Raising a lower bound one three-body moment at a time: one O–F σ bond and two lone pairs of oxygen difluoride, with one electron removed

Oxygen difluoride (F₂O, SMILES FOF, with its heavy atoms numbered from the left). Bond lengths in Å: F1–O 1.37. We keep 6 electrons in 4 atom-centred combinations of RHF/cc-pVDZ orbitals, and freeze the other 20. They are 1 = sp(F1→O), 2 = sp(O→F1), 3 = p(F1), 4 = p(O).

Let a_p and b_p remove an up and a down electron from orbital p, and E_pq = a_p†a_q + b_p†b_q. Then H = Σ h_pq E_pq + ½ Σ (pq|rs) (E_pq E_rs − δ_qr E_ps) is defined by these rounded integrals, with h_pq = h_qp and (pq|rs) = (qp|rs) = (rs|pq). Any others are set to zero. That can drop small repulsion integrals, apart from their mean field, which we add to h. With that and the rounding, this H is only a model of the active space. Energies are in millihartree.
h11 = −4047, h22 = −3711, h33 = −3669, h44 = −3357, h12 = −433, h34 = −77
(11|11) = 1054, (11|22) = 514, (11|33) = 870, (11|44) = 410, (22|22) = 949, (22|33) = 420, (22|44) = 785, (33|33) = 929, (33|44) = 356, (44|44) = 843
(12|12) = 15, (13|13) = 63, (14|14) = 2, (23|23) = 3, (24|24) = 57, (34|34) = 2
(11|12) = 14, (22|12) = 22, (33|34) = −6, (44|12) = 3, (44|34) = −6
(12|34) = 4, (13|14) = 4, (13|24) = 10, (14|23) = 2, (23|24) = 5

Here we take one electron away, and keep the same orbitals and geometry.

E₀ is the lowest energy of this finite-basis H for N↑ = 3 up and N↓ = 2 down electrons. Write u_p = a_p†a_p and d_p = b_p†b_p for the occupations. ⟨H⟩ is linear in the moments, the expectation values of normal-ordered products, which make up the reduced density matrices (RDMs). As H is real, we can take the state to be real, so that a product and its adjoint have the same moment. Minimizing ⟨H⟩ over all values of the moments that meet a chosen set of necessary conditions is a semidefinite program, and gives a lower bound (the variational 2-RDM method, or bootstrap).

The N-representability conditions that we impose are:
- Sum rules: ⟨(N↑ − 3)X⟩ = ⟨(N↓ − 2)X⟩ = 0, where X is 1, a_p†a_q or b_p†b_q.
- Products of occupations have the moments of some probability distribution over determinants. Any other moment has the box bounds ±0.5.
- The square O†O has ⟨O†O⟩ ≥ 0 for every real combination O of the operators in a chosen basis, so that their moment matrix ⟨A†B⟩ is positive semidefinite. It has a block for each way of changing N↑ and N↓: a†a (with b†b and 1), a†b, b†a, aa, ba, bb, a†a†, a†b†, b†b†, a, b, a† and b†. Complete blocks give the P (pair), Q (hole pair) and G (particle–hole) conditions.

This H is small enough to diagonalize, so we do that first. To make a trial state, we take the main kets of the exact lowest state, and optimize and round their amplitudes. This trial state, which we don't normalize, gives an upper bound. In its kets, pq creates the singlet pair a_p†b_q† + a_q†b_p†, pp creates a_p†b_p†, and a lone p creates a_p†.
ψ = 20|12 33 4⟩ + 18|22 33 4⟩ − 17|11 44 3⟩ − 14|12 44 3⟩ + 13|11 33 4⟩ − 7|22 44 3⟩
Its energy is U ≈ −13300.076, and its correlation energy, counted from the determinant of its most occupied natural orbitals, is 75. The orbitals hold 1.04, 0.96, 1.64 and 1.36 electrons. By the gap we mean U minus the lower bound, and by a gain or loss a rise or fall of the lower bound.

Let T be a product that moves one or two electrons, and let Π project on a pattern of occupations of some spin orbitals that T leaves alone, its spectators. The Cauchy–Schwarz inequality gives |⟨ΠT⟩| ≤ √(⟨ΠT†T⟩⟨ΠTT†⟩), which is the condition from a 2×2 moment matrix. For T = a1†a2, say, T†T = u2(1 − u1) and TT† = u1(1 − u2). So the right side has the probabilities of the determinants that ΠT acts on and leads to, and our distribution gives both. With one spectator for a T that moves two electrons, or two for a T that moves one, the left sides for all the patterns share a single new three-body moment z: the average of T times the spectators' occupations. Each confines z to an interval, and if the intervals don't meet, the minimizer is ruled out.

We start with these operators in the basis:
Complete blocks: aa, ba, bb
The bound is then −13844.

At each step we add one three-body moment with its inequalities. A candidate's conflict is the highest lower end of its intervals minus the lowest upper end, which is never positive in a true state. We work it out for every new moment whose patterns can all occur. Where it is positive, we shortlist the moments with the largest conflicts, the best by a cheap score that uses ψ, and a few at random. We try each candidate by solving again, and keep the best. Those that we show or work through are picked afterwards: the winner, and a random sample of the others. Choices are made before rounding, and ties or very near ties are broken arbitrarily. Gains, losses and computed bounds follow from the rounded gaps, so a very small gain or loss shows as zero. Moments, matrix entries, weights and other diagnostics are each rounded from unrounded values, so they can disagree in the last digits, or show as zero when small. Numbers are computed in floating point unless they are called proved. Proved bounds are rounded outwards, and the windows between them come from the printed numbers, as do percentages. By the minimizer we mean the optimal moments, taken near their analytic centre if they aren't unique.

Step 1. The gap is 544. We try 17 candidates, and show 7.
The off-diagonal moments that lower the minimizer's energy most, relative to ψ, are ⟨a3†a4⟩ = 0.50 (0.00 in ψ; coefficient −154 in ⟨H⟩, counting every term with this moment), ⟨a1†b3†b1a3⟩ = −0.42 (0.00 in ψ; coefficient 126 in ⟨H⟩), ⟨a1†b1†b3a3⟩ = −0.34 (0.00 in ψ; coefficient 126 in ⟨H⟩) and ⟨a2†b4†b2a4⟩ = −0.30 (0.00 in ψ; coefficient 114 in ⟨H⟩).
The minimizer's likeliest determinants have these probabilities (and in ψ): u1u2u3d1d4 0.24 (0.0000), u1u2u4d1d3 0.23 (0.0000), u2u3u4d1d3 0.13 (0.20), u1u2u4d2d3 0.13 (0.0000), u1u2u3d2d4 0.092 (0.0000), u1u3u4d2d3 0.076 (0.20), u1u3u4d2d4 0.061 (0.10).
(a) Take T = a1†a2 and z = ⟨d3d4T⟩. The minimizer has ⟨T⟩ = 0.50 (0.473 in ψ; coefficient −866 in ⟨H⟩), ⟨d3T⟩ = 0.50 (0.31 in ψ; coefficient 0 in ⟨H⟩) and ⟨d4T⟩ = 0.36 (0.17 in ψ; coefficient 6 in ⟨H⟩).
For d3 = 1 and d4 = 1, |z| ≤ √(0 × 0) = 0.00.
For d3 = 1 and d4 = 0, |⟨d3T⟩ − z| ≤ √(0.13 × 0.076) = 0.10, so 0.40 ≤ z ≤ 0.60.
For d3 = 0 and d4 = 1, |⟨d4T⟩ − z| ≤ √(0 × 0.061) = 0.00, so 0.36 ≤ z ≤ 0.36.
For d3 = 0 and d4 = 0, |⟨T⟩ − ⟨d3T⟩ − ⟨d4T⟩ + z| ≤ √(0 × 0.0058) = 0.00, so 0.36 ≤ z ≤ 0.36.
The conflict is 0.40, and adding z gains 133.
(b) Take T = a1†b3†b1a3 and z = ⟨d2T⟩. The minimizer has ⟨T⟩ = −0.42 (0.00 in ψ; coefficient 126 in ⟨H⟩).
For d2 = 1, |z| ≤ √(0 × 0.13) = 0.00.
For d2 = 0, |⟨T⟩ − z| ≤ √(0 × 0) = 0.00, so −0.42 ≤ z ≤ −0.42.
The conflict is 0.42, and adding z gains 60.
Other candidates:
T | spectators | conflict | gain
a1†a2 | d1, d2 | 0.47 | 146
a1†a2 | d1, d3 | 0.50 | 207
a1†a2 | d2, d4 | 0.47 | 208
a2†b1†b3a4 | d2 | 0.50 | 17
a3†b4†b3a4 | d1 | 0.010 | 0
We keep T = a1†a2 with spectators d2 and d4.

Step 2. The gap is 336. We try 18 candidates, and show 7.
(a) Take T = a3†a4 and z = ⟨d2d4T⟩. The minimizer has ⟨T⟩ = 0.50 (0.00 in ψ; coefficient −154 in ⟨H⟩), ⟨d2T⟩ = 0.11 (0.00 in ψ; coefficient 0 in ⟨H⟩) and ⟨d4T⟩ = 0.26 (0.00 in ψ; coefficient −12 in ⟨H⟩).
For d2 = 1 and d4 = 1, |z| ≤ √(0 × 0.10) = 0.00.
For d2 = 1 and d4 = 0, |⟨d2T⟩ − z| ≤ √(0 × 0) = 0.00, so 0.11 ≤ z ≤ 0.11.
For d2 = 0 and d4 = 1, |⟨d4T⟩ − z| ≤ √(0 × 0) = 0.00, so 0.26 ≤ z ≤ 0.26.
For d2 = 0 and d4 = 0, |⟨T⟩ − ⟨d2T⟩ − ⟨d4T⟩ + z| ≤ √(0.066 × 0) = 0.00, so −0.13 ≤ z ≤ −0.13.
The conflict is 0.39, and adding z gains 97.
(b) Take T = a1†b1†b3a3 and z = ⟨d4T⟩. The minimizer has ⟨T⟩ = −0.38 (0.00 in ψ; coefficient 126 in ⟨H⟩).
For d4 = 1, |z| ≤ √(0 × 0) = 0.00.
For d4 = 0, |⟨T⟩ − z| ≤ √(0.12 × 0) = 0.00, so −0.38 ≤ z ≤ −0.38.
The conflict is 0.38, and adding z gains 50.
Other candidates:
T | spectators | conflict | gain
a3†a4 | d1, d3 | 0.46 | 97
a3†a4 | d3, d4 | 0.46 | 91
a1†b2†b3a3 | d4 | 0.41 | 18
a1†b3†b1a3 | d2 | 0.39 | 45
a2†b4†b2a4 | d3 | 0.28 | 29
We keep T = a3†a4 with spectators d2 and d4.

Step 3. The gap is 238.7. We try 19 candidates, and show 9.
Off the diagonal, the energy is lowered most by ⟨a1†b1†b3a3⟩ = −0.38 (0.00 in ψ; coefficient 126 in ⟨H⟩), ⟨a1†b3†b1a3⟩ = −0.38 (0.00 in ψ; coefficient 126 in ⟨H⟩), ⟨a2†b4†b2a4⟩ = −0.27 (0.00 in ψ; coefficient 114 in ⟨H⟩) and ⟨a2†b2†b4a4⟩ = −0.24 (0.00 in ψ; coefficient 114 in ⟨H⟩).
Take T = a1†b1†b3a3 and z = ⟨d2T⟩. The minimizer has ⟨T⟩ = −0.38 (0.00 in ψ; coefficient 126 in ⟨H⟩).
For d2 = 1, |z| ≤ √(0.11 × 0) = 0.00.
For d2 = 0, |⟨T⟩ − z| ≤ √(0 × 0) = 0.00, so −0.38 ≤ z ≤ −0.38.
The conflict is 0.38, and adding z gains 48.2.
Other candidates:
T | spectators | conflict | gain
b1†b2 | u2, d4 | 0.13 | 24.2
a2†b1†b3a4 | d2 | 0.46 | 13.9
a3†b1†b2a4 | d3 | 0.039 | 0.2
a1†b2†b3a3 | d1 | 0.40 | 18.8
a1†b3†b2a3 | d1 | 0.39 | 24.5
a1†b3†b2a3 | d4 | 0.39 | 24.5
a2†b4†b2a4 | d1 | 0.27 | 29.1
a2†b4†b2a4 | d3 | 0.27 | 29.1
We keep T = a1†b1†b3a3 with spectator d2.

Step 4. The gap is 190.5. We try 17 candidates, and show 11.
The minimizer's likeliest determinants have these probabilities (and in ψ): u1u3u4d2d3 0.22 (0.20), u1u3u4d1d4 0.15 (0.14), u2u3u4d1d3 0.15 (0.20), u2u3u4d1d4 0.13 (0.10), u2u3u4d2d3 0.12 (0.16), u1u2u3d2d4 0.11 (0.0000), u1u2u4d1d3 0.061 (0.0000).
(a) Take T = a2†b1†b3a4 and z = ⟨d4T⟩. The minimizer has ⟨T⟩ = −0.44 (0.00 in ψ; coefficient 20 in ⟨H⟩).
For d4 = 1, |z| ≤ √(0 × 0) = 0.00.
For d4 = 0, |⟨T⟩ − z| ≤ √(0.22 × 0) = 0.00, so −0.44 ≤ z ≤ −0.44.
The conflict is 0.44, and adding z gains 15.2.
(b) Take T = a2†b2†b3a4 and z = ⟨d1T⟩. The minimizer has ⟨T⟩ = −0.36 (0.00 in ψ; coefficient 10 in ⟨H⟩).
For d1 = 1, |z| ≤ √(0.031 × 0) = 0.00.
For d1 = 0, |⟨T⟩ − z| ≤ √(0 × 0.11) = 0.00, so −0.36 ≤ z ≤ −0.36.
The conflict is 0.36, and adding z gains 23.0.
Other candidates:
T | spectators | conflict | gain
b1†b2 | u4, d4 | 0.12 | 11.9
a1†b2†b3a3 | d4 | 0.18 | 2.0
a1†b2†b3a4 | d1 | 0.25 | 3.8
a2†b2†b3a4 | d4 | 0.36 | 23.0
a2†b2†b4a4 | d1 | 0.26 | 27.8
a1†b3†b1a3 | d2 | 0.37 | 41.9
a1†b3†b1a3 | d4 | 0.37 | 41.9
a2†b4†b2a4 | d1 | 0.29 | 30.7
a2†b4†b2a4 | d3 | 0.29 | 30.7
We keep T = a1†b3†b1a3 with spectator d2.

Step 5. The gap is 148.6. We try 17 candidates, and show 9.
Off the diagonal, the energy is lowered most by ⟨a2†b4†b2a4⟩ = −0.31 (0.00 in ψ; coefficient 114 in ⟨H⟩), ⟨a2†b2†b4a4⟩ = −0.28 (0.00 in ψ; coefficient 114 in ⟨H⟩), ⟨a2†b1†b3a4⟩ = −0.42 (0.00 in ψ; coefficient 20 in ⟨H⟩) and ⟨a2†b3†b1a4⟩ = −0.41 (0.00 in ψ; coefficient 20 in ⟨H⟩).
(a) Take T = b1†b2 and z = ⟨u4d3T⟩. The minimizer has ⟨T⟩ = 0.475 (0.4726 in ψ; coefficient −866 in ⟨H⟩), ⟨u4T⟩ = 0.450 (0.473 in ψ; coefficient 6 in ⟨H⟩) and ⟨d3T⟩ = 0.270 (0.31 in ψ; coefficient 0 in ⟨H⟩).
For u4 = 1 and d3 = 1, |z| ≤ √(0.337 × 0.2155) = 0.269.
For u4 = 1 and d3 = 0, |⟨u4T⟩ − z| ≤ √(0.0503 × 0.301) = 0.123, so 0.327 ≤ z ≤ 0.573.
For u4 = 0 and d3 = 1, |⟨d3T⟩ − z| ≤ √(0.00028 × 0.00022) = 0.000, so 0.270 ≤ z ≤ 0.270.
For u4 = 0 and d3 = 0, |⟨T⟩ − ⟨u4T⟩ − ⟨d3T⟩ + z| ≤ √(0.089 × 0.00069) = 0.008, so 0.237 ≤ z ≤ 0.253.
The conflict is 0.074, and adding z gains 8.6.
(b) Take T = a2†b4†b2a4 and z = ⟨d1T⟩. The minimizer has ⟨T⟩ = −0.31 (0.00 in ψ; coefficient 114 in ⟨H⟩).
For d1 = 1, |z| ≤ √(0 × 0.00069) = 0.00.
For d1 = 0, |⟨T⟩ − z| ≤ √(0.20 × 0) = 0.00, so −0.31 ≤ z ≤ −0.31.
The conflict is 0.31, and adding z gains 33.8.
Other candidates:
T | spectators | conflict | gain
a3†a4 | d1, d3 | 0.19 | 0.8
a1†b1†b4a3 | d2 | 0.043 | 0.5
a2†b1†b3a4 | d2 | 0.42 | 15.3
a2†b2†b4a4 | d1 | 0.28 | 29.4
a1†b3†b2a4 | d4 | 0.31 | 13.8
a2†b3†b1a4 | d4 | 0.41 | 21.7
a2†b4†b2a4 | d3 | 0.31 | 33.8
We keep T = a2†b4†b2a4 with spectator d1.

Step 6. The gap is 114.8. We try 15 candidates, and show 8.
(a) Take T = a2†b2†b4a4 and z = ⟨d3T⟩. The minimizer has ⟨T⟩ = −0.26 (0.00 in ψ; coefficient 114 in ⟨H⟩).
For d3 = 1, |z| ≤ √(0 × 0.00037) = 0.00.
For d3 = 0, |⟨T⟩ − z| ≤ √(0.16 × 0) = 0.00, so −0.26 ≤ z ≤ −0.26.
The conflict is 0.26, and adding z gains 27.0.
(b) Take T = a2†b4†b2a3 and z = ⟨d3T⟩. The minimizer has ⟨T⟩ = −0.30 (0.00 in ψ; coefficient 10 in ⟨H⟩).
For d3 = 1, |z| ≤ √(0.21 × 0.0029) = 0.02.
For d3 = 0, |⟨T⟩ − z| ≤ √(0 × 0) = 0.00, so −0.30 ≤ z ≤ −0.30.
The conflict is 0.28, and adding z gains 4.5.
Other candidates:
T | spectators | conflict | gain
b1†b2 | u4, d4 | 0.056 | 5.1
a2†b1†b3a4 | d2 | 0.43 | 14.0
a2†b1†b3a4 | d4 | 0.43 | 14.0
a2†b2†b3a4 | d1 | 0.35 | 27.2
a2†b2†b4a4 | d1 | 0.26 | 27.0
a2†b3†b1a4 | d4 | 0.32 | 9.9
We keep T = a2†b2†b3a4 with spectator d1.

Step 7. The gap is 87.6. We try 17 candidates, and show 9.
Off the diagonal, the energy is lowered most by ⟨a2†b2†b4a4⟩ = −0.17 (0.00 in ψ; coefficient 114 in ⟨H⟩), ⟨a2†b3†b1a4⟩ = −0.36 (0.00 in ψ; coefficient 20 in ⟨H⟩), ⟨a2†b1†b3a4⟩ = −0.29 (0.00 in ψ; coefficient 20 in ⟨H⟩) and ⟨a1†a2†a4a3⟩ = −0.31 (0.00 in ψ; coefficient 16 in ⟨H⟩).
The minimizer's likeliest determinants have these probabilities (and in ψ): u1u3u4d2d3 0.23 (0.20), u2u3u4d1d3 0.18 (0.20), u1u3u4d1d4 0.16 (0.14), u2u3u4d1d4 0.12 (0.10), u2u3u4d2d3 0.11 (0.16), u1u2u3d2d4 0.067 (0.0000), u1u3u4d2d4 0.041 (0.10).
(a) Take T = a2†b3†b1a4 and z = ⟨d4T⟩. The minimizer has ⟨T⟩ = −0.36 (0.00 in ψ; coefficient 20 in ⟨H⟩).
For d4 = 1, |z| ≤ √(0.16 × 0.0059) = 0.03.
For d4 = 0, |⟨T⟩ − z| ≤ √(0 × 0) = 0.00, so −0.36 ≤ z ≤ −0.36.
The conflict is 0.33, and adding z gains 9.6.
(b) Take T = a1†b4†b3a2 and z = ⟨d2T⟩. The minimizer has ⟨T⟩ = 0.300 (0.293 in ψ; coefficient 8 in ⟨H⟩).
For d2 = 1, |z| ≤ √(0.111 × 0.0409) = 0.067.
For d2 = 0, |⟨T⟩ − z| ≤ √(0.182 × 0.1579) = 0.170, so 0.130 ≤ z ≤ 0.470.
The conflict is 0.063, and adding z gains 1.0.
Other candidates:
T | spectators | conflict | gain
a3†a4 | d1, d3 | 0.053 | 0.0
b1†b2 | u2, d3 | 0.092 | 15.2
b1†b2 | u2, d4 | 0.092 | 15.2
b1†b2 | u4, d3 | 0.067 | 5.9
a1†b2†b4a3 | d1 | 0.19 | 1.6
a1†b3†b2a4 | d4 | 0.33 | 9.7
a2†b3†b1a4 | d2 | 0.33 | 9.6
We keep T = b1†b2 with spectators u2 and d3.

Step 8. The gap is 72.4. We try 16 candidates, and show 8.
Take T = a1†b3†b1a4 and z = ⟨d2T⟩. The minimizer has ⟨T⟩ = −0.35 (0.00 in ψ; coefficient 8 in ⟨H⟩).
For d2 = 1, |z| ≤ √(0.0034 × 0.0033) = 0.00.
For d2 = 0, |⟨T⟩ − z| ≤ √(0.14 × 0.0052) = 0.03, so −0.38 ≤ z ≤ −0.32.
The conflict is 0.32, and adding z gains 10.1.
Other candidates:
T | spectators | conflict | gain
b1†b2 | u1, d4 | 0.080 | 9.7
a1†b2†b4a3 | d1 | 0.27 | 4.6
a2†b2†b4a4 | d3 | 0.19 | 9.4
a1†b3†b1a4 | d4 | 0.32 | 10.1
a2†b3†b1a3 | d4 | 0.14 | 1.6
a2†b3†b1a4 | d2 | 0.33 | 9.6
a1†b4†b1a4 | d2 | 0.31 | 4.7
We keep T = a1†b3†b1a4 with spectator d2.

Step 9. The gap is 62.3. We try 17 candidates, and show 7.
Off the diagonal, the energy is lowered most by ⟨a2†b2†b4a4⟩ = −0.23 (0.00 in ψ; coefficient 114 in ⟨H⟩), ⟨a1†b2†b4a3⟩ = −0.32 (0.00 in ψ; coefficient 20 in ⟨H⟩), ⟨a1†b4†b2a3⟩ = −0.25 (0.00 in ψ; coefficient 20 in ⟨H⟩) and ⟨a1†a2†a4a3⟩ = −0.29 (0.00 in ψ; coefficient 16 in ⟨H⟩).
(a) Take T = b1†b2 and z = ⟨u1d4T⟩. The minimizer has ⟨T⟩ = 0.456 (0.473 in ψ; coefficient −866 in ⟨H⟩), ⟨u1T⟩ = 0.194 (0.25 in ψ; coefficient 28 in ⟨H⟩) and ⟨d4T⟩ = 0.224 (0.17 in ψ; coefficient 6 in ⟨H⟩).
For u1 = 1 and d4 = 1, |z| ≤ √(0.1433 × 0.184) = 0.162.
For u1 = 1 and d4 = 0, |⟨u1T⟩ − z| ≤ √(0.169 × 0.0481) = 0.090, so 0.104 ≤ z ≤ 0.284.
For u1 = 0 and d4 = 1, |⟨d4T⟩ − z| ≤ √(0.0099 × 0.144) = 0.038, so 0.186 ≤ z ≤ 0.262.
For u1 = 0 and d4 = 0, |⟨T⟩ − ⟨u1T⟩ − ⟨d4T⟩ + z| ≤ √(0.1215 × 0.153) = 0.136, so −0.174 ≤ z ≤ 0.098.
The conflict is 0.088, and adding z gains 9.1.
(b) Take T = a1†b1†b4a4 and z = ⟨d2T⟩. The minimizer has ⟨T⟩ = −0.32 (0.00 in ψ; coefficient 4 in ⟨H⟩).
For d2 = 1, |z| ≤ √(0.010 × 0.0020) = 0.00.
For d2 = 0, |⟨T⟩ − z| ≤ √(0 × 0) = 0.00, so −0.32 ≤ z ≤ −0.32.
The conflict is 0.32, and adding z gains 7.2.
Other candidates:
T | spectators | conflict | gain
a2†b1†b4a4 | d2 | 0.33 | 11.6
a1†b2†b4a3 | d1 | 0.30 | 4.8
a1†b2†b4a3 | d3 | 0.30 | 4.8
a2†b2†b4a4 | d1 | 0.21 | 10.3
a2†b4†b2a3 | d1 | 0.27 | 1.2
We keep T = a2†b1†b4a4 with spectator d2.

Step 10. The gap is 50.7. We try 15 candidates, and show 10.
The minimizer's likeliest determinants have these probabilities (and in ψ): u1u3u4d1d4 0.18 (0.14), u1u3u4d2d3 0.17 (0.20), u2u3u4d1d3 0.16 (0.20), u2u3u4d2d3 0.14 (0.16), u2u3u4d1d4 0.13 (0.10), u1u3u4d2d4 0.089 (0.10), u1u3u4d1d3 0.052 (0.084).
(a) Take T = a3†a4 and z = ⟨d1d3T⟩. The minimizer has ⟨T⟩ = 0.014 (0.000 in ψ; coefficient −154 in ⟨H⟩), ⟨d1T⟩ = −0.068 (0.00 in ψ; coefficient 0 in ⟨H⟩) and ⟨d3T⟩ = 0.078 (0.00 in ψ; coefficient −12 in ⟨H⟩).
For d1 = 1 and d3 = 1, |z| ≤ √(0.0011 × 0.000019) = 0.000.
For d1 = 1 and d3 = 0, |⟨d1T⟩ − z| ≤ √(0.0043 × 0.0038) = 0.004, so −0.072 ≤ z ≤ −0.064.
For d1 = 0 and d3 = 1, |⟨d3T⟩ − z| ≤ √(0.0051 × 0.0081) = 0.006, so 0.072 ≤ z ≤ 0.084.
For d1 = 0 and d3 = 0, |⟨T⟩ − ⟨d1T⟩ − ⟨d3T⟩ + z| ≤ √(0.00034 × 0.043) = 0.004, so −0.008 ≤ z ≤ 0.000.
The conflict is 0.136, and adding z gains 0.2.
(b) Take T = b1†b2 and z = ⟨u1d3T⟩. The minimizer has ⟨T⟩ = 0.457 (0.473 in ψ; coefficient −866 in ⟨H⟩), ⟨u1T⟩ = 0.193 (0.25 in ψ; coefficient 28 in ⟨H⟩) and ⟨d3T⟩ = 0.247 (0.31 in ψ; coefficient 0 in ⟨H⟩).
For u1 = 1 and d3 = 1, |z| ≤ √(0.170 × 0.0534) = 0.095.
For u1 = 1 and d3 = 0, |⟨u1T⟩ − z| ≤ √(0.1332 × 0.176) = 0.153, so 0.040 ≤ z ≤ 0.346.
For u1 = 0 and d3 = 1, |⟨d3T⟩ − z| ≤ √(0.1407 × 0.164) = 0.152, so 0.095 ≤ z ≤ 0.399.
For u1 = 0 and d3 = 0, |⟨T⟩ − ⟨u1T⟩ − ⟨d3T⟩ + z| ≤ √(0.0101 × 0.131) = 0.036, so −0.053 ≤ z ≤ 0.019.
The conflict is 0.076, and adding z gains 7.0.
Other candidates:
T | spectators | conflict | gain
b1†b2 | u4, d3 | 0.045 | 4.0
b1†b2 | u4, d4 | 0.045 | 4.0
b1†b2†b4b3 | u1 | 0.00053 | 0.0
b3†b4 | u1, d2 | 0.074 | 0.9
a1†b3†b4a2 | d2 | 0.090 | 0.2
a1†b4†b1a3 | d2 | 0.29 | 1.5
a1†b4†b2a3 | d1 | 0.32 | 3.7
a1†b4†b2a3 | d3 | 0.32 | 3.7
We keep T = b1†b2 with spectators u1 and d3.

Step 11. The gap is 43.7. We try 16 candidates, and show 6.
Off the diagonal, the energy is lowered most by ⟨a2†b2†b4a4⟩ = −0.11 (0.00 in ψ; coefficient 114 in ⟨H⟩), ⟨a1†b4†b2a3⟩ = −0.30 (0.00 in ψ; coefficient 20 in ⟨H⟩), ⟨a2†b4†b2a4⟩ = −0.04 (0.00 in ψ; coefficient 114 in ⟨H⟩) and ⟨a1†b2†b4a3⟩ = −0.20 (0.00 in ψ; coefficient 20 in ⟨H⟩).
(a) Take T = a1†b2†b4a4 and z = ⟨d3T⟩. The minimizer has ⟨T⟩ = −0.25 (0.00 in ψ; coefficient 0 in ⟨H⟩).
For d3 = 1, |z| ≤ √(0 × 0.0028) = 0.00.
For d3 = 0, |⟨T⟩ − z| ≤ √(0.10 × 0.0027) = 0.02, so −0.27 ≤ z ≤ −0.23.
The conflict is 0.23, and adding z gains 1.7.
(b) Take T = a2†b4†b2a3 and z = ⟨d3T⟩. The minimizer has ⟨T⟩ = −0.24 (0.00 in ψ; coefficient 10 in ⟨H⟩).
For d3 = 1, |z| ≤ √(0.17 × 0.0034) = 0.02.
For d3 = 0, |⟨T⟩ − z| ≤ √(0 × 0) = 0.00, so −0.24 ≤ z ≤ −0.24.
The conflict is 0.22, and adding z gains 3.6.
Other candidates:
T | spectators | conflict | gain
a3†b1†b2a4 | d4 | 0.11 | 0.4
a1†b2†b4a3 | d1 | 0.18 | 2.5
a2†b3†b2a3 | d4 | 0.25 | 2.9
a1†b4†b2a3 | d1 | 0.27 | 6.8
We keep T = a1†b4†b2a3 with spectator d1.

Step 12. The gap is 36.9. We try 17 candidates, and show 9.
(a) Take T = a3†a4 and z = ⟨d1d3T⟩. The minimizer has ⟨T⟩ = 0.01 (0.000 in ψ; coefficient −154 in ⟨H⟩), ⟨d1T⟩ = −0.13 (0.00 in ψ; coefficient 0 in ⟨H⟩) and ⟨d3T⟩ = 0.15 (0.00 in ψ; coefficient −12 in ⟨H⟩).
For d1 = 1 and d3 = 1, |z| ≤ √(0.0093 × 0.00011) = 0.00.
For d1 = 1 and d3 = 0, |⟨d1T⟩ − z| ≤ √(0.0037 × 0.0024) = 0.00, so −0.13 ≤ z ≤ −0.13.
For d1 = 0 and d3 = 1, |⟨d3T⟩ − z| ≤ √(0.0060 × 0.013) = 0.01, so 0.14 ≤ z ≤ 0.16.
For d1 = 0 and d3 = 0, |⟨T⟩ − ⟨d1T⟩ − ⟨d3T⟩ + z| ≤ √(0.000018 × 0.0021) = 0.00, so 0.01 ≤ z ≤ 0.01.
The conflict is 0.27, and adding z gains 0.2.
(b) Take T = a3†a4 and z = ⟨d2d3T⟩. The minimizer has ⟨T⟩ = 0.013 (0.000 in ψ; coefficient −154 in ⟨H⟩), ⟨d2T⟩ = 0.005 (0.000 in ψ; coefficient 0 in ⟨H⟩) and ⟨d3T⟩ = 0.146 (0.00 in ψ; coefficient −12 in ⟨H⟩).
For d2 = 1 and d3 = 1, |z| ≤ √(0.0012 × 0.0029) = 0.002.
For d2 = 1 and d3 = 0, |⟨d2T⟩ − z| ≤ √(0.0037 × 0.0045) = 0.004, so 0.001 ≤ z ≤ 0.009.
For d2 = 0 and d3 = 1, |⟨d3T⟩ − z| ≤ √(0.014 × 0.0101) = 0.012, so 0.134 ≤ z ≤ 0.158.
For d2 = 0 and d3 = 0, |⟨T⟩ − ⟨d2T⟩ − ⟨d3T⟩ + z| ≤ √(0.0000012 × 0) = 0.000, so 0.138 ≤ z ≤ 0.138.
The conflict is 0.136, and adding z gains 0.2.
Other candidates:
T | spectators | conflict | gain
a3†a4 | d1, d4 | 0.14 | 0.2
a3†a4 | d3, d4 | 0.13 | 0.1
a1†b1†b2a2 | d4 | 0.046 | 0.5
a1†b2†b4a3 | d1 | 0.17 | 2.4
a1†b2†b4a4 | d3 | 0.22 | 1.8
a2†b2†b4a4 | d1 | 0.085 | 2.1
a2†b3†b2a4 | d4 | 0.21 | 2.1
We keep T = a1†b2†b4a3 with spectator d1.

Step 13. The gap is 34.5. We try 16 candidates, and show 6.
Off the diagonal, the energy is lowered most by ⟨a2†b2†b4a4⟩ = −0.11 (0.00 in ψ; coefficient 114 in ⟨H⟩), ⟨a2†b4†b2a4⟩ = −0.04 (0.00 in ψ; coefficient 114 in ⟨H⟩), ⟨a2†b3†b1a4⟩ = −0.18 (0.00 in ψ; coefficient 20 in ⟨H⟩) and ⟨a1†b2†b1a2⟩ = 0.17 (0.29 in ψ; coefficient 30 in ⟨H⟩).
The minimizer's likeliest determinants have these probabilities (and in ψ): u2u3u4d1d3 0.19 (0.20), u1u3u4d2d3 0.17 (0.20), u1u3u4d1d4 0.16 (0.14), u2u3u4d2d3 0.15 (0.16), u1u3u4d2d4 0.10 (0.10), u2u3u4d1d4 0.095 (0.10), u1u3u4d1d3 0.065 (0.084).
(a) Take T = a1†b1†b2a2 and z = ⟨d4T⟩. The minimizer has ⟨T⟩ = 0.211 (0.17 in ψ; coefficient 30 in ⟨H⟩).
For d4 = 1, |z| ≤ √(0.0177 × 0.161) = 0.053.
For d4 = 0, |⟨T⟩ − z| ≤ √(0.153 × 0.0653) = 0.100, so 0.111 ≤ z ≤ 0.311.
The conflict is 0.058, and adding z gains 1.0.
(b) Take T = a2†b2†b4a4 and z = ⟨d1T⟩. The minimizer has ⟨T⟩ = −0.111 (0.00 in ψ; coefficient 114 in ⟨H⟩).
For d1 = 1, |z| ≤ √(0.161 × 0.0031) = 0.022.
For d1 = 0, |⟨T⟩ − z| ≤ √(0.00012 × 0.0055) = 0.001, so −0.112 ≤ z ≤ −0.110.
The conflict is 0.088, and adding z gains 3.3.
Other candidates:
T | spectators | conflict | gain
a3†a4 | d1, d2 | 0.19 | 0.5
a3†a4 | d1, d4 | 0.19 | 0.5
a3†a4 | d3, d4 | 0.19 | 0.5
a2†b2†b4a4 | d3 | 0.087 | 3.3
We keep T = a2†b2†b4a4 with spectator d1.

Step 14. The gap is 31.2. We try 14 candidates, and show 9.
(a) Take T = a3†a4 and z = ⟨d1d3T⟩. The minimizer has ⟨T⟩ = 0.02 (0.000 in ψ; coefficient −154 in ⟨H⟩), ⟨d1T⟩ = −0.23 (0.00 in ψ; coefficient 0 in ⟨H⟩) and ⟨d3T⟩ = 0.24 (0.00 in ψ; coefficient −12 in ⟨H⟩).
For d1 = 1 and d3 = 1, |z| ≤ √(0.0089 × 0.00010) = 0.00.
For d1 = 1 and d3 = 0, |⟨d1T⟩ − z| ≤ √(0.0036 × 0.0040) = 0.00, so −0.23 ≤ z ≤ −0.23.
For d1 = 0 and d3 = 1, |⟨d3T⟩ − z| ≤ √(0.010 × 0.015) = 0.01, so 0.23 ≤ z ≤ 0.25.
For d1 = 0 and d3 = 0, |⟨T⟩ − ⟨d1T⟩ − ⟨d3T⟩ + z| ≤ √(0.000024 × 0.0032) = 0.00, so −0.01 ≤ z ≤ −0.01.
The conflict is 0.46, and adding z gains 1.2.
(b) Take T = a2†b3†b2a4 and z = ⟨d1T⟩. The minimizer has ⟨T⟩ = −0.26 (0.00 in ψ; coefficient 10 in ⟨H⟩).
For d1 = 1, |z| ≤ √(0 × 0.00010) = 0.00.
For d1 = 0, |⟨T⟩ − z| ≤ √(0.094 × 0.0088) = 0.03, so −0.29 ≤ z ≤ −0.23.
The conflict is 0.23, and adding z gains 2.6.
Other candidates:
T | spectators | conflict | gain
a3†a4 | d1, d2 | 0.23 | 1.2
a3†a4 | d1, d4 | 0.23 | 1.2
a2†b1†b4a3 | d2 | 0.18 | 1.2
a2†b1†b4a3 | d3 | 0.18 | 1.2
a3†b1†b2a4 | d3 | 0.16 | 0.5
a3†b1†b2a4 | d4 | 0.16 | 0.5
a2†b3†b1a4 | d2 | 0.13 | 1.2
We keep T = a2†b3†b2a4 with spectator d1.

Step 15. The gap is 28.62. We try 14 candidates, and show 10.
Off the diagonal, the energy is lowered most by ⟨a2†b4†b2a4⟩ = −0.033 (0.000 in ψ; coefficient 114 in ⟨H⟩), ⟨a1†a2†a4a3⟩ = −0.21 (0.00 in ψ; coefficient 16 in ⟨H⟩), ⟨a1†a4†a3a2⟩ = 0.26 (0.00 in ψ; coefficient −12 in ⟨H⟩) and ⟨a2†b2†b4a4⟩ = −0.027 (0.000 in ψ; coefficient 114 in ⟨H⟩).
(a) Take T = a3†a4 and z = ⟨d2d3T⟩. The minimizer has ⟨T⟩ = 0.02 (0.000 in ψ; coefficient −154 in ⟨H⟩), ⟨d2T⟩ = 0.01 (0.000 in ψ; coefficient 0 in ⟨H⟩) and ⟨d3T⟩ = 0.23 (0.00 in ψ; coefficient −12 in ⟨H⟩).
For d2 = 1 and d3 = 1, |z| ≤ √(0.0061 × 0.0072) = 0.01.
For d2 = 1 and d3 = 0, |⟨d2T⟩ − z| ≤ √(0.0036 × 0.0095) = 0.01, so 0.00 ≤ z ≤ 0.02.
For d2 = 0 and d3 = 1, |⟨d3T⟩ − z| ≤ √(0.013 × 0.0065) = 0.01, so 0.22 ≤ z ≤ 0.24.
For d2 = 0 and d3 = 0, |⟨T⟩ − ⟨d2T⟩ − ⟨d3T⟩ + z| ≤ √(0.000006 × 0) = 0.00, so 0.22 ≤ z ≤ 0.22.
The conflict is 0.21, and adding z gains 1.05.
(b) Take T = a2†b1†b4a3 and z = ⟨d3T⟩. The minimizer has ⟨T⟩ = −0.22 (0.00 in ψ; coefficient 4 in ⟨H⟩).
For d3 = 1, |z| ≤ √(0.00014 × 0.010) = 0.00.
For d3 = 0, |⟨T⟩ − z| ≤ √(0.10 × 0.0035) = 0.02, so −0.24 ≤ z ≤ −0.20.
The conflict is 0.20, and adding z gains 1.41.
Other candidates:
T | spectators | conflict | gain
a1†a2 | d1, d3 | 0.031 | 0.44
a1†a2 | d2, d3 | 0.031 | 0.44
a1†a2 | d3, d4 | 0.031 | 0.43
a3†a4 | d1, d2 | 0.22 | 1.03
a3†a4 | d3, d4 | 0.21 | 1.01
a2†b1†b4a3 | d2 | 0.20 | 1.41
b3†b4 | u1, d2 | 0.021 | 2.00
b1†b3†b4b2 | u1 | 0.026 | 1.70
We keep T = b3†b4 with spectators u1 and d2.

With 15 three-body moments, the bound is −13326.70 and the gap is 26.62. We stop here to keep the program small. This is what each of the earlier moments is now worth:
T | spectators | gain when added | loss if removed now
a1†a2 | d2, d4 | 208 | 279
a3†a4 | d2, d4 | 97 | 84.9
a1†b1†b3a3 | d2 | 48.2 | 42.3
a1†b3†b1a3 | d2 | 41.9 | 40.3
a2†b4†b2a4 | d1 | 33.8 | 17.6
a2†b2†b3a4 | d1 | 27.2 | 6.7
b1†b2 | u2, d3 | 15.2 | 19.9
a1†b3†b1a4 | d2 | 10.1 | 4.3
a2†b1†b4a4 | d2 | 11.6 | 2.67
b1†b2 | u1, d3 | 7.0 | 7.6
a1†b4†b2a3 | d1 | 6.8 | 6.2
a1†b2†b4a3 | d1 | 2.4 | 3.7
a2†b2†b4a4 | d1 | 3.3 | 4.5
a2†b3†b2a4 | d1 | 2.6 | 3.10
Adding all the 225 other such moments whose patterns can all occur would leave a gap of 12.01.
For comparison, complete P, Q and G conditions with our distribution over determinants but none of these inequalities would leave a gap of 5.10. Adding the T1 and T2 conditions as well, ⟨O†O + OO†⟩ ≥ 0 for every cubic O, would leave 2.561.

The sum-of-squares certificate for the conditions that we chose, rounded to rational numbers and verified in exact arithmetic, proves E₀ ≥ −13326.70.

With the trial state, we have proved −13326.70 ≤ E₀ ≤ −13300.07, a window of 26.63, or 36% of ψ's correlation energy. Our earlier diagonalization gave E₀ ≈ −13302.64, so the lower bound is off by 24.06 and the upper by 2.57.